Onsager's lower bound for Gd⁷⁺

The gadolinium ion Gd⁷⁺ has 57 electrons and a fixed nucleus, with H = Σᵢ(−½∇ᵢ² − 64/rᵢ) + W (continuum, nonrelativistic, atomic units), where W sums 1/rᵢⱼ over 1596 pairs. Bound its lowest energy E by replacing W with a one-electron potential.

Bounds are rounded outwards (lower ones down, upper ones up). Gaps and percentages come from the printed numbers.

The Hartree–Fock determinant [Kr] 4d¹⁰ 4f⁶ 5s² 5p³ ¹⁰F° gives E ≤ −10808. Its repulsion, 3826, is a spherical Hartree energy of 4060 less X = 234 for exchange and self-interaction. Dropping W leaves hydrogenic shells with 2, 8, 18 and 29 electrons, so E ≥ −64²(2/2 + 8/8 + 18/18 + 29/32) = −16000.

Smear each electron into a unit cloud ∝ exp(−|x − xᵢ|²/s²). By Newton's theorem two clouds repel by at most 1/rᵢⱼ, and the 57 clouds minus any screening charge σ have positive Coulomb energy, a square that we drop. If σ is a sum of Gaussians with charges q and radii a,

W ≥ Σᵢu(rᵢ) − D,  u(r) = Σq erf(r/√(a² + s²))/r − 1/(√(2π)s),  D = ΣΣqq′/√(π(a² + a′²)).

The electrons are now independent, so E is at least the sum of the 57 lowest levels of −½∇² − 64/r + u, less D. One Gaussian, with q = 44.7, a = 0.23 and s = 0.069, makes u = 44.7 erf(r/√0.057661)/r − 1/(0.069√(2π)) and D = 44.7²/(0.23√(2π)) ≤ 3465.76. Sturm counts bound the levels from below, per electron: 1s² −1844.62, 2s² −319.43, 2p⁶ −316.23, 3s² −73.12, 3p⁶ −68.39, 3d¹⁰ −57.73, 4s² −29.61, 4p⁶ −27.52, 4d¹⁰ −23.34, 5s² −18.58, 4f⁹ −17.73, so E ≥ −8013.83 − 3465.76 ≥ −11480.

Mean radii run from 0.024 to 1.4, so let each electron take, at each r, the allowed s that makes u largest. Each row refits the parameters (the first four rows start from the later ones), and its gap is measured from −10808.

Gaussians in σ | total charge | allowed widths | E ≥ | gap | gap/X | seconds
1 | 44.7 | 0.069 | −11480 | 672 | 2.87 | 0.5
5 | 56.79 | 0.058 | −11264 | 456 | 1.95 | 0.7
6 | 56.93 | 0.036, 0.13 | −11112 | 304 | 1.30 | 1
6 | 57.09 | 0.028, 0.065, 0.18 | −11068 | 260 | 1.11 | 1
1 | 43.8 | all | −11339 | 531 | 2.27 | 0.3
2 | 52.9 | all | −11066 | 258 | 1.10 | 0.6
3 | 55.6 | all | −11035 | 227 | 0.970 | 2
4 | 56 | all | −11032 | 224 | 0.957 | 2
5 | 57.1 | all | −11031 | 223 | 0.953 | 3
6 | 57 | all | −11031 | 223 | 0.953 | 3

Of the first row's gap, more Gaussians alone remove 32%, free widths alone 21%, and both 67%.

With the single width 0.058, (q, a) = (0.09, 0.037), (5.6, 0.072), (17.1, 0.16), (21.5, 0.46), (12.5, 1) gives D ≤ 3741.65 and, per electron, the lower bounds 1s² −1808.19, 2s² −300.71, 2p⁶ −293.16, 3s² −72.87, 3p⁶ −67.50, 3d¹⁰ −55.27, 4s² −22.46, 4p⁶ −20.23, 4d¹⁰ −15.79, 5s² −11.35, 5p⁶ −10.65, 4f³ −10.34, so E ≥ −7522.02 − 3741.65 ≥ −11264.

The last row's (q, a) = (0.2, 0.015), (1.6, 0.025), (5.6, 0.067), (16, 0.17), (27.3, 0.5), (6.3, 1.1) gives D ≤ 4049.76 (the unrounded sum of self-energies near 1.06, 40.9, 187, 601, 595, 14.4 and cross terms near 12.4, 18.4, 21.2, 12.3, 1.29, 141, 168, 98.5, 10.3, 553, 342, 36.1, 933, 102, 161). At a few radii, with one term for each Gaussian and the smeared electron's self-energy last, adding the terms as rounded:

r | best s | u(r) | screened charge 64 − ru
0.01 | 0.016 | 10 + 59 + 91 + 106 + 62 + 6 − 25 = 309 | 60.9
0.03 | 0.021 | 6 + 43 + 85 + 104 + 61 + 6 − 19 = 286 | 55.4
0.1 | 0.042 | 2.0 + 15.9 + 51.9 + 92.9 + 60.6 + 6.4 − 9.5 = 220.2 | 42.0
0.3 | 0.099 | 0.7 + 5.3 + 18.7 + 51.7 + 54.1 + 6.3 − 4.0 = 132.8 | 24.2
1 | 0.33 | 0.20 + 1.60 + 5.60 + 16.00 + 26.80 + 4.93 − 1.21 = 53.92 | 10.1
3 | 1.3 | 0.07 + 0.53 + 1.86 + 5.33 + 9.08 + 2.07 − 0.31 = 18.63 | 8.1

Its lowest levels, beside those of the bare nucleus:

subshell | electrons | −64²/2n² | level ≥ | running sum
1s | 2 | −2048 | −1754.12 | −3508.24
2s | 2 | −512 | −285.52 | −4079.28
2p | 6 | −512 | −273.23 | −5718.66
3s | 2 | −228 | −66.60 | −5851.86
3p | 6 | −228 | −60.86 | −6217.02
3d | 10 | −228 | −49.82 | −6715.22
4s | 2 | −128 | −16.32 | −6747.86
4p | 6 | −128 | −14.01 | −6831.92
4d | 10 | −128 | −9.79 | −6929.82
5s | 2 | −81.9 | −5.21 | −6940.24
4f | 9 | −128 | −4.50 | −6980.74

So E ≥ −6980.74 − 4049.76 ≥ −11031, and the gap of 223 is 2.1% of the upper bound's size and 5.8% of the repulsion. Compared with the determinant, the lowest filling has 3 more in 4f, with 3 fewer in 5p. Deleting each Gaussian in turn, without refitting, costs 1.3, 48, 280, 946, 777 and 18.

Evaluating each step in the determinant splits the gap (uncertified):

source | first row | last row
smearing | 270 | 96
square: clouds about their spherical mean | 184 | 123
square: that mean minus σ | 181 | 2
the rest: orbital relaxation, mesh and rounding | 37 | 2

The hole energy, u minus the potential of σ, stands in for exchange. Per electron:

orbital | ⟨r⟩ | s there | exchange | hole energy | ratio
1s | 0.024 | 0.019 | −22.3 | −33.9 | 1.5
2s | 0.10 | 0.042 | −9.00 | −15.7 | 1.7
2p | 0.086 | 0.038 | −8.91 | −17.4 | 2.0
3s | 0.26 | 0.087 | −4.35 | −7.89 | 1.8
3p | 0.25 | 0.084 | −4.20 | −8.26 | 2.0
3d | 0.22 | 0.075 | −4.00 | −8.67 | 2.2
4s | 0.58 | 0.18 | −2.13 | −3.93 | 1.8
4p | 0.60 | 0.18 | −1.97 | −3.88 | 2.0
4d | 0.63 | 0.19 | −1.64 | −3.67 | 2.2
4f | 0.73 | 0.22 | −1.34 | −3.06 | 2.3
5s | 1.3 | 0.46 | −0.628 | −1.50 | 2.4
5p | 1.4 | 0.51 | −0.636 | −1.40 | 2.2

Summed over the determinant's electrons, hole energies overshoot exchange by 23, 64, 78, 46 and 4.0 in shells n = 1, 2, 3, 4 and 5. The gap is 50 times the 5p orbital's binding energy, 4.43, far too coarse for ionization energies.